The one-dimensional soft-Coulomb model of [He–H–H–He–H]³⁺

Four electrons on a continuous line repel by w(r) = 1/√(r² + 1), in atomic units. Fixed nuclei of charges 2, 1, 1, 2 and 1 at x = −5, −2.5, 0, 2.5 and 5 attract each with v(x) = −2/√((x + 5)² + 1) − 1/√((x + 2.5)² + 1) − 1/√(x² + 1) − 2/√((x − 2.5)² + 1) − 1/√((x − 5)² + 1). E is the lowest singlet, and E′ the second singlet. Nuclear repulsion is not included.

Bounds, including those on v, orbital energies and Onsager's cost, are rounded outwards (lower ones down, upper ones up). Gaps and the percentage recovered come from the printed numbers.

Cutting the line at ±12 with Neumann conditions can only lower E, and v ≥ −0.667 outside. With one, two, three or four electrons out there, their repulsion dropped and the rest bounded as below, the energy is at least −7.136 − 0.667 = −7.803, −5.168 − 2 × 0.667 = −6.502, −2.779 − 3 × 0.667 = −4.780 or −4 × 0.667 = −2.668. So a lower bound for |x| < 12 holds on the whole line, up to −7.803.

At the nuclei, v(−5) = −2 − 1/√7.25 − 1/√26 − 2/√57.25 − 1/√101 = −2.931, v(−2.5) = −2/√7.25 − 1 − 1/√7.25 − 2/√26 − 1/√57.25 = −2.639, v(0) = −2/√26 − 1/√7.25 − 1 − 2/√7.25 − 1/√26 = −2.703, v(2.5) = −2/√57.25 − 1/√26 − 1/√7.25 − 2 − 1/√7.25 = −3.203 and v(5) = −2/√101 − 1/√57.25 − 1/√26 − 2/√7.25 − 1 = −2.270. Inside the cuts, orbitals 1 to 6 have energies of at least −2.779, −2.562, −2.386, −2.144, −1.913, −1.619. Dropping w gives E ≥ −2 × 2.779 − 2 × 2.562 = −10.682.

Onsager: w is positive definite, so the four electrons with countercharges 1, 0.7, 0.5, 1.2 and 0.4 at −5, −2.5, 0, 2.5 and 5 have energy ≥ 0, self-terms included. In place of their repulsion, v becomes −1/√((x + 5)² + 1) − 0.3/√((x + 2.5)² + 1) − 0.5/√(x² + 1) − 0.8/√((x − 2.5)² + 1) − 0.6/√((x − 5)² + 1), at a cost of ½(4 + 1² + 0.7² + 0.5² + 1.2² + 0.4²)w(0) + 2.13w(2.5) + 1.54w(5) + 1.48w(7.5) + 0.4w(10) ≤ 4.999. The new levels inside the cuts give E ≥ −2 × 1.195 − 2 × 1.101 − 4.999 = −9.591, recovering 56% of w's effect (about 1.96).

A preliminary trial state gives E ≤ −8.71. Bazley's inequality w ≥ P[P(w + c)⁻¹P]⁻¹P − c holds for any projection P and shift c > 0. If P keeps the orbital products with energy under the cutoff −8.71 + 6c, all others stay at or above −8.71, and a finite matrix gives the bound. Projected singly, the pairs in the orbitals (1,1,2,2), even or odd under exchange, would trade means for harmonic means:
pair | number | ⟨w⟩ | 1/⟨1/(w + 0.02)⟩ − 0.02
(1,1) even | 1 | 0.694 | 0.600
(1,2) odd | 3 | 0.201 − 0.012 ≈ 0.189 | 0.170
(1,2) even | 1 | 0.201 + 0.012 ≈ 0.213 | 0.175
(2,2) even | 1 | 0.607 | 0.470
First order is about −10.682 + 0.694 + 3 × 0.189 + 0.213 + 0.607 ≈ −8.601. The cutoff −8.59 keeps 110 singlets and gives −8.731. The best trial state's main configurations in the first eight orbitals have these uncertified weights.
orbitals | energy | in that matrix's lowest state | in the best trial state
(1,1,2,2) | −2 × 2.779 − 2 × 2.562 = −10.682 | 0.8590 | 0.8489
(1,2,2,5) | −2.779 − 2 × 2.562 − 1.913 = −9.816 | 0.0239 | 0.0266
(1,2,2,4) | −2.779 − 2 × 2.562 − 2.144 = −10.047 | 0.0162 | 0.0167
(1,1,3,4) | −2 × 2.779 − 2.386 − 2.144 = −10.088 | 0.0135 | 0.0145
(1,1,3,3) | −2 × 2.779 − 2 × 2.386 = −10.330 | 0.0128 | 0.0138
(1,1,2,6) | −2 × 2.779 − 2.562 − 1.619 = −9.739 | 0.0116 | 0.0124
(1,1,2,3) | −2 × 2.779 − 2.562 − 2.386 = −10.506 | 0.0110 | 0.0094
all others | – | 0.0520 | 0.0577

Rayleigh–Ritz with walls at ±12 gives upper bounds, and gaps are relative to w's effect, 1.96.
c | cutoff | Neumann states | lower | upper | gap | time
0.02 | −8.59 | 110 | −8.731 | −8.714 | 0.87% | 60 ms
0.15 | −7.81 | 292 | −8.7235 | −8.7176 | 0.30% | 0.10 s
0.3 | −6.91 | 735 | −8.7209 | −8.7184 | 0.13% | 0.30 s
So −8.7209 ≤ E ≤ −8.7184. The trial state has ⟨Σw⟩ ≈ 1.84 and largest natural occupations 1.957, 1.890, 0.107, 0.035, with 1.19, 0.70, 0.43, 1.42 and 0.26 electrons nearest to x = −5, −2.5, 0, 2.5 and 5.

The same method encloses the other state.
state | bound without w (inside the cuts) | main orbitals and weight | lower | upper | minus E
second singlet | −10.506 | (1,1,2,3), 62% | −8.4739 | −8.4712 | [0.2445, 0.2497]

Moving the five nuclei gives:
spacings | nuclear repulsion | that plus E | E′ − E
1.5, 1.5, 1.5, 1.5 | 7w(1.5) + 5w(3) + 5w(4.5) + 2w(6) = 6.8775 | [−3.9789, −3.9754] | [0.4652, 0.4723]
2, 2, 2, 2 | 7w(2) + 5w(4) + 5w(6) + 2w(8) = 5.4132 | [−4.2155, −4.2127] | [0.3321, 0.3377]
2.5, 2.5, 2.5, 2.5 | 7w(2.5) + 5w(5) + 5w(7.5) + 2w(10) = 4.44014 | [−4.2808, −4.2782] | [0.2445, 0.2497]
3, 3, 3, 3 | 7w(3) + 5w(6) + 5w(9) + 2w(12) = 3.7538 | [−4.2850, −4.2805] | [0.1786, 0.1899]
4, 4, 4, 4 | 7w(4) + 5w(8) + 5w(12) + 2w(16) = 2.8579 | [−4.2538, −4.2463] | [0.0962, 0.1167]
So along this path the total has a local minimum between (2, 2, 2, 2) and (4, 4, 4, 4).